16 spin-½ electrons on Haldane's sphere at 2l = 11 with Coulomb repulsion in the n = 1 level, total spin 0

N = 16 spin-½ electrons share the 12 orbitals of one Landau level on a sphere, a finite shell with l = 11/2. That is the value 2l = (3/4) N − 1 of the singlet ν = 4/3 state. With n_m the number of pairs of angular momentum 2l − m (spin triplets for odd m, singlets otherwise), and Haldane's pseudopotentials V_m as coefficients,
H = 0.7543 n₀ + 0.5303 n₁ + 0.6092 n₂ + 0.4324 n₃ + 0.3702 n₄ + 0.3348 n₅ + 0.3118 n₆ + 0.296 n₇ + 0.285 n₈ + 0.2775 n₉ + 0.2728 n₁₀ + 0.2706 n₁₁.
These are the rounded values for 1/r (in units of e²/εℓ) in the n = 1 Landau level, with r the chord in magnetic lengths ℓ and radius √(9/2). There is no neutralizing background. Bound the lowest energy E with total spin S = 0.

Bounds are rounded outwards (lower ones down, upper ones up), and the certificate's constant down. Gaps come from the printed numbers, and the shares of the excess are rounded to sum to 100%.

The 12 numbers n_m ≥ 0 sum to 120, of which S(S + 1)/2 + 3N(N − 2)/8 = 84 are triplets. Spread evenly over the pair states they give 53.363, the mean energy of all 70,785 states with S = S_z = 0. The best S = 0 vector in 11,483 occupation states (6 s) gives E ≤ 52.090. Gaps to the upper bound are given as shares of the 1.273 gained below that mean.

Minimizing ⟨H⟩ over mean n_m, under conditions that every state obeys, bounds E from below. The rank-k density multipole has the square G_k = 16 + 2 Σ R_k(m) n_m ≥ 0, where the 6j symbol in R_k(m) = 12(−1)^m{11/2 11/2 11−m; 11/2 11/2 k} makes it a polynomial in x = (11 − m)(12 − m)/71.5 − 1: R₁ = x, R₂ = (429 x² + 6 x − 143)/280. The spin density gives G′_k = 48 + 2 (Σ_triplet − 3 Σ_singlet) R_k n_m ≥ 0. The eight holes form h_m = n_m − (1/3) w_m ≥ 0 pairs in a channel of w_m states, so n₀ ≥ 23/3, n₁ ≥ 21, n₂ ≥ 19/3 and so on.
With G₁ alone, the minimum 48.534 has n₁ = 616/17, n₄ = 36 and n₅ = 812/17, where R₁ ≈ 0.538, −0.217, −0.413 and G₁ = 0.
With G₁ and G₂ alone, the minimum 49.278 has n₁ ≈ 51.69, n₅ ≈ 29.56, n₆ = 36 and n₁₁ ≈ 2.74, where R₂ ≈ −0.055, −0.259, −0.007, 1.000 and G₁ = G₂ = 0.
With G₁, …, G₄ alone, the minimum 49.571 has n₀ ≈ 1.36, n₁ ≈ 45.61, n₄ ≈ 22.25, n₅ ≈ 36.70, n₁₀ ≈ 12.40 and n₁₁ ≈ 1.69, where R₄ ≈ 0.181, −0.478, 0.276, −0.087, 0.720, 1.000 and G₁ = G₂ = G₃ = G₄ = 0.
With G₁, …, G₅ alone, the minimum 50.499 has n₀ ≈ 4.46, n₁ ≈ 36.09, n₃ ≈ 18.47, n₄ ≈ 29.05, n₇ ≈ 20.49, n₈ ≈ 2.49 and n₉ ≈ 8.96, where R₅ ≈ 0.075, −0.333, 0.168, −0.293, 0.390, 0.408, 0.007 and G₁ = G₂ = G₃ = G₄ = G₅ = 0.
Each row gives the bound, and the multipole that its minimum violates most (relative to its constant term), both from unrounded n_m.
conditions | E ≥ | gap | worst multipole | time
G_k, k ≤ 1 | 48.534 | 279% | G₅ = −62 | <1 ms
G_k, k ≤ 2 | 49.278 | 221% | G₄ = −61 | 1 ms
G_k, k ≤ 3 | 49.278 | 221% | G₄ = −61 | 2 ms
G_k, k ≤ 4 | 49.571 | 198% | G₅ = −70 | 2 ms
G_k, k ≤ 5 | 50.499 | 125% | G₆ = −31 | 2 ms
G_k, k ≤ 6 | 50.753 | 105% | G₇ = −33 | 3 ms
G_k, k ≤ 8 | 51.276 | 64% | G₉ = −16 | 4 ms
G_k, k ≤ 10 | 51.304 | 62% | G′₂ = −44 | 6 ms
all G_k, G′_k | 51.321 | 60% | all ≥ 0 | 9 ms
+ holes | 51.791 | 23% | all ≥ 0 | 20 ms
Onsager's choice, subtracting the potential's own multipole expansion, gives 51.294 (gap 63%).

A rounded certificate for the full linear program subtracts
0.1031 G₁ + 0.0151 G₂ + 0.0072 G₄ + 0.0101 G₅ + 0.0016 G′₄ + 0.1262 h₀ + 0.127 h₂ + 0.0025 h₉ + 0.0209 h₁₀ + 0.0129 h₁₁ + 0.0031 (triplets − 84)
from H, leaving the constant −0.166234 and pair energies ≥ 0.432876. So E ≥ 120·0.432876 − 0.166234 ≥ 51.778. The best trial state's excess of 0.312 over that sits, by unrounded values, in h₂ (44%), G₂ (15%), G′₄ (12%), G₅ (11%), h₁₀ (6%) and G₄ (5%), with the other 7% in smaller terms. The unrounded certificate, which isn't printed, proves the stronger 51.791.

For cubic O, O†O + OO† has no three-body part, so it constrains the n_m too. Its positivity for O = a†a†a† (T1: 28 blocks up to 4×4, 60 ms) leaves the bound as it is. Adding O = a†a†a (T2: 33 blocks up to 12×12, 0.2 s) gives 51.908 (gap 14%). In all, 51.908 ≤ E ≤ 52.090, with the lower bound from the run with T2, whose own certificate isn't printed.

The mean n_m for m ≤ 9 at each optimum, and the structure factor from all the unrounded n_m (uncertified):
m | x | spread evenly | linear program | + T1, T2 | best trial
0 | 0.85 | 10.62 | 7.67 | 7.67 | 7.70
1 | 0.54 | 26.73 | 28.87 | 28.35 | 28.47
2 | 0.26 | 8.77 | 6.33 | 6.35 | 7.41
3 | 0.01 | 21.64 | 17.93 | 22.21 | 21.79
4 | −0.22 | 6.92 | 13.64 | 9.17 | 7.21
5 | −0.41 | 16.55 | 16.97 | 16.69 | 16.70
6 | −0.58 | 5.08 | 4.35 | 6.24 | 7.48
7 | −0.72 | 11.45 | 14.24 | 10.75 | 10.27
8 | −0.83 | 3.23 | 3.01 | 4.67 | 4.33
9 | −0.92 | 6.36 | 5.00 | 5.00 | 5.68
G_k/16 for k = 1, …, 11, linear program: 0, 0, 0.74, 0, 0, 0.09, 0.59, 0.99, 0.50, 0.23, 0.41.
+ T1, T2: 0.00, 0.08, 0.46, 0.23, 0.14, 0.16, 0.33, 0.45, 0.41, 0.51, 0.68.
Best trial: 0.00, 0.20, 0.34, 0.15, 0.20, 0.35, 0.31, 0.30, 0.46, 0.57, 0.62.

The same conditions, spin by spin:
S | E ≥ | E ≤
0 | 51.908 | 52.090
1 | 51.897 | 52.082
2 | 51.892 | 52.056
3 | 51.892 | 52.026
4 | 51.913 | 51.960
No spin is excluded for the ground state. A Zeeman term −B S_z forces S = 4 when B > 0.068.